Lower bounds from smaller clusters, for charges (+5, −1, −2, −1, −1) of masses (10, 3, 3, 1, 1)

Five point charges move in continuous three-dimensional space, with H = Σ pᵢ²/2mᵢ + Σᵢ<ⱼ qᵢqⱼ/rᵢⱼ and ħ = 1. Particles 1 to 5 have charges +5, −1, −2, −1, −1 and masses 10, 3, 3, 1, 1. E is the bottom of the spectrum, at zero total momentum, with identical particles symmetric in space. Labels such as 12 name groups of particles. Bound E by splitting H.

Bounds are rounded outwards (lower ones down, upper ones up). Gaps, and percentages of them, come from the printed numbers.

If H is split into pieces, E is at least the sum of their ground energies. An attraction −g/r with kinetic energy νk²/2, where the momentum k is conjugate to the separation, has the ground energy −g²/(2ν). An isolated pair has ν = 1/mᵢ + 1/mⱼ:
attracting pairs | g | ν | energy alone
12 | 5 | 13/30 | −28.85
13 | 10 | 13/30 | −115.4
14, 15 | 5 | 1.1 | −11.36

Drop the repulsions (23, 24, 25, 34, 35, 45) and divide each particle's kinetic energy equally among its attractions. Rounded down, the pairs get ν₁₂ = ν₁₃ = 0.3583; ν₁₄ = ν₁₅ = 1.025, so E ≥ −½[25/0.3583 + 100/0.3583 + 2 × 25/1.025] ≥ −198.83. Better, particle 1 gives all to 13. Then ν₁₂ = 1/3; ν₁₃ = 13/30; ν₁₄ = ν₁₅ = 1, and E ≥ −½[25/(1/3) + 100/(13/30) + 2 × 25/1] ≥ −177.89.

At zero total momentum p₁ can be eliminated, and any combination Σcₙpₙ with cⱼ − cᵢ = 1 (and c₁ = 0) is conjugate to the separation of i and j. A semidefinite program picks
k₁₂ = p₂ + 0.049p₃ + 0.143p₄ + 0.143p₅, ν₁₂ = 0.417
k₁₃ = 0.183p₂ + p₃ + 0.203p₄ + 0.203p₅, ν₁₃ = 0.431
k₁₄ = 0.022p₂ + 0.008p₃ + p₄ + 0.034p₅, ν₁₄ = 1.071
k₁₅ = 0.022p₂ + 0.008p₃ + 0.034p₄ + p₅, ν₁₅ = 1.071
To three decimals, Σνk² is 0.432p₂² + 0.432p₃² + 1.099p₄² + 1.099p₅² + 0.199p₂·p₃ + 0.2p₂·p₄ + 0.2p₂·p₅ + 0.199p₃·p₄ + 0.199p₃·p₅ + 0.198p₄·p₅, and twice the kinetic energy is 0.433p₂² + 0.433p₃² + 1.1p₄² + 1.1p₅² + 0.2p₂·p₃ + 0.2p₂·p₄ + 0.2p₂·p₅ + 0.2p₃·p₄ + 0.2p₃·p₅ + 0.2p₄·p₅. Unrounded, the latter minus the former is positive semidefinite. So E ≥ −½[25/0.417 + 100/0.431 + 2 × 25/1.071] ≥ −169.33.

A triple can also keep part of a repulsion. Each takes a positive part of the kinetic form, which fixes its three ν (rounded here, with their shares of the isolated values; the rest of each is spent in triples that lack that pair). Its energy is at least inf (hφ)/φ for its Hamiltonian h and any φ > 0 (Barta). Here log φ is a polynomial of 255 terms in compactified distances, and Bernstein expansions verify the infimum. With optimized shares:
123: potential −3.85/r₁₂ − 7.4/r₁₃ + 2/r₂₃, with ν₁₂ = 0.3026 (70%), ν₁₃ = 0.3200 (74%), ν₂₃ = 0.4529 (68%). Its pair 13 alone would have −85.56, and the triple is above −93.212.
124 (and likewise 125): potential −0.575/r₁₂ − 1.45/r₁₄ + 1/r₂₄, with ν₁₂ = 0.06460 (15%), ν₁₄ = 0.35900 (33%), ν₂₄ = 0.32619 (24%). Its pair 14 alone would have −2.928, and the triple is above −2.967.
134 (and likewise 135): potential −1.3/r₁₃ − 2.35/r₁₄ + 2/r₃₄, with ν₁₃ = 0.05663 (13%), ν₁₄ = 0.26649 (24%), ν₃₄ = 0.27372 (21%). Its pair 13 alone would have −14.92, and the triple is above −15.254.
145: potential −1.2/r₁₄ − 1.2/r₁₅ + 1/r₄₅, with ν₁₄ = 0.4579 (42%), ν₁₅ = 0.4579 (42%), ν₄₅ = 0.7302 (37%). Its pair 14 alone would have −1.572, and the triple is above −1.830.
So E ≥ −93.212 − 2 × 2.967 − 2 × 15.254 − 1.830 ≥ −131.49.

From above, 300 correlated Gaussians give E ≤ −130.83, in ball arithmetic. Relative to that energy:
pieces | E ≥ | gap | seconds
pairs, equal shares | −198.83 | 52% | –
pairs, tuned shares | −177.89 | 36% | –
pairs, mixed momenta | −169.33 | 29% | 0.03
triples | −131.49 | 0.50% | 63
Thus −131.49 ≤ E ≤ −130.83, from the row for triples. Triples close 98% of the gap that pairs leave.

The rest is uncertified. The triples' own trial energies add up to −131.11, so up to about 58% of their gap comes from bounding them, and the rest from the splitting. With the repulsions dropped, the best triples would give about −169. In the Gaussian state the repulsion is 14.4 (23), 3.26 (24, 25), 7.00 (34, 35) and 0.984 (45), or 67% of the pairs' gap of 38.50. Each triple's mean in that state exceeds its bound. The last column is the loss, relative to |E|, of the best splitting without that triple and its copies.
triple | mean | excess, over all copies | loss without it
123 | −92.970 | 0.242 | 13%
124 (×2) | −2.893 | 0.148 | 3.0%
134 (×2) | −15.151 | 0.206 | 8.3%
145 | −1.776 | 0.054 | 0.81%

The relaxations' optimal ⟨1/r⟩, beside the Gaussian state's:
pairs | coupling | pairs' optimum | triples' optimum | Gaussians
12 | −5 | 12.0 | 8.3 | 8.34
13 | −10 | 23.2 | 23 | 22.8
14, 15 | −5 | 4.67 | 1.8 | 1.78
23 | +2 | dropped | 7.1 | 7.22
24, 25 | +1 | dropped | 1.6 | 1.63
34, 35 | +2 | dropped | 1.8 | 1.75
45 | +1 | dropped | 0.90 | 0.984